The electric field gradient at N in the nitronium ion from density matrices under an energy cap

The nitronium ion, NO₂⁺, is linear, in the order O–N–O along z. It has O–N = 1.12 Å. Ĥ is the Coulomb Hamiltonian of 10 electrons (12 more are frozen) in 9 orbitals: 1πu⁴ 3σu² 1πg⁴ of Hartree–Fock (RHF) in cc-pVDZ, and the 4 virtual combinations closest to the STO-3G space. Its rounded integrals define a finite-basis problem, not the continuum one. Energies are in mEh, with totals counted from E(RHF) = −203.699 Eh. The Fock levels are 1πu −1198 (51% on N), 3σu −1180 (90% on O), 1πg −925 (100% on O), 2πu −211 (51% on O), 5σg 78 (54% on O) and 4σu 822 (53% on O). Percentages are uncertified weights of orbitals on sets of like atoms and, below, of vectors in excitations i → a of the RHF determinant (only the largest are listed).

ψ is the lowest of 726 ¹Ag states (in D₂h), and A is the electric field gradient at N, Σq(3z² − r²)/r⁵ over all other charges q, about that nucleus (in a.u.). Operators are projected on these states. Enclose ⟨A⟩ in ψ by semidefinite programs over the 288 elements of the one- and two-electron density matrices, given the electron number N, the spin S and an upper bound U on the energy. Bounds are rounded outwards. Widths are taken from the printed bounds; other table entries, intermediate steps and diagnostics use unrounded values.

The one-electron matrix of A has the rounded eigenvalues −4.22, −0.16, −0.14 (×2), −0.13 (×2), 0.03, 1.49 (×2), and the nuclei and frozen electrons add −0.30. Filling the unrounded ones from either end with 5 pairs gives A₋ = −9.9 ≤ A ≤ A₊ = 5.2. Shell by shell, RHF gives −0.2974 (nuclei and frozen electrons) + 4×0.4803 (1πu) − 2×0.8023 (3σu) − 4×0.1332 (1πg) ≈ −0.514. Every state has ⟨O†O⟩ ≥ 0 for O ~ aa (D), a†a† (Q) and a†a (G), and ⟨O†O + OO†⟩ ≥ 0 for aaa (T1) and a†aa (T2). For O ~ a†a that keep its spin and spatial symmetry, the eigenstate ψ also obeys 3 Brillouin equations ⟨[Ĥ, O]⟩ = 0 (B) and, being the lowest, stability, ⟨[O†, [Ĥ, O]]⟩ ≥ 0 (St). So ⟨A⟩ lies between the extremes of A over all density matrices that pass these tests and have ⟨Ĥ⟩ ≤ U; no gap is needed. With U = −170.15, from full CI, verified dual solutions give these intervals, whose widths are in units of 0.396, the distance from RHF's −0.514 to the uncertified true −0.118:
conditions | largest block | seconds | energy ≥ | ⟨A⟩ | width
D and occupations ≤ 2 | 12 | 0.48 | −7593 | [−9.9, 5.2] | 38
DQ | 12 | 0.49 | −1441 | [−6.5, 5.0] | 29
DQG | 15 | 0.89 | −193 | [−0.9, 0.7] | 4.0
DQG + B | 15 | 0.90 | −193 | [−0.39, 0.19] | 1.5
DQG + T1 + T2 | 98 | 24 | −171.5 | [−0.30, 0.07] | 0.93
DQG + T1 + T2 + B | 98 | 23 | −171.5 | [−0.18, −0.04] | 0.35

B removes 64% of the DQG width. It cannot raise the energy bound, since the relaxed set is closed under orbital rotations. T1 and T2 take the distance from that bound to U from 22.85 to 1.35, for which a square-root law predicts a width of 1.6×√(1.35/22.85) ≈ 0.39; it is 0.37. Keeping occupations between 0 and 2, DQG + B gives [−0.43, 0.24] without D, [−0.48, 0.42] without Q and [−6.2, 4.8] without G.

On states of this N and S, with the squares O†O sorted by O's spin, the DQG certificates read, with rounded multipliers, A + 0.9 ⪰ 0.0182(U − Ĥ) + squares, whose mean in ψ includes 40% from singlet G, 19% from triplet G and 19% from triplet Q; and 0.7 − A ⪰ 0.0158(U − Ĥ) + squares, whose mean in ψ includes 43% from singlet G, 23% from triplet G and 14% from singlet Q. DQG's extreme one-electron density matrices (uncertified) differ most in:
element | of A | at the minimum | in ψ | at the maximum
3σu–4σu | 1.48 | −0.106 | 0.032 | 0.156
1πu–2πu | 0.79 | −0.044 | 0.046 | 0.149
2πu (one orbital) | 0.87 | 0.089 | 0.101 | 0.147
1πg (one orbital) | −0.13 | 1.936 | 1.929 | 1.893
The minimum has |⟨[Ĥ, O]⟩| = 350 for the rotation of 3σu into 4σu, and a violated doublet T2 condition, led by a†(5σg) a(5σg) a(1πu). The maximum has |⟨[Ĥ, O]⟩| = 310 for the rotation of 3σu into 4σu, and a violated doublet T2 condition, led by a†(5σg) a(5σg) a(1πu).

Looser caps give these intervals, beside the extremes over genuine states under the same cap:
cap U | all ¹Ag states (uncertified) | DQG | DQG + B | DQG + B + St
none | – | [−9.9, 5.2] | [−9.7, 5.2] | [−9.6, 5.2]
0 (RHF) | [−2.4, 1.8] | [−2.6, 1.9] | [−1.1, 1.0] | [−1.1, 1.0]
−148.5 (CISD) | [−0.9, 0.6] | [−1.3, 0.9] | [−0.50, 0.32] | [−0.50, 0.32]
−170.15 (full CI) | [−0.134, −0.102] | [−0.9, 0.7] | [−0.39, 0.19] | [−0.39, 0.19]

Under the RHF and CISD caps, DQG + B gives a narrower interval than perfect knowledge of which density matrices belong to states would. The RHF value, −0.514, is first excluded by DQG + B, and DQG + T1 + T2 + B proves that correlation in this space raises ⟨A⟩ by 0.33 to 0.48 a.u. ⟨A⟩ is negative, as DQG + T1 + T2 + B is the first to prove.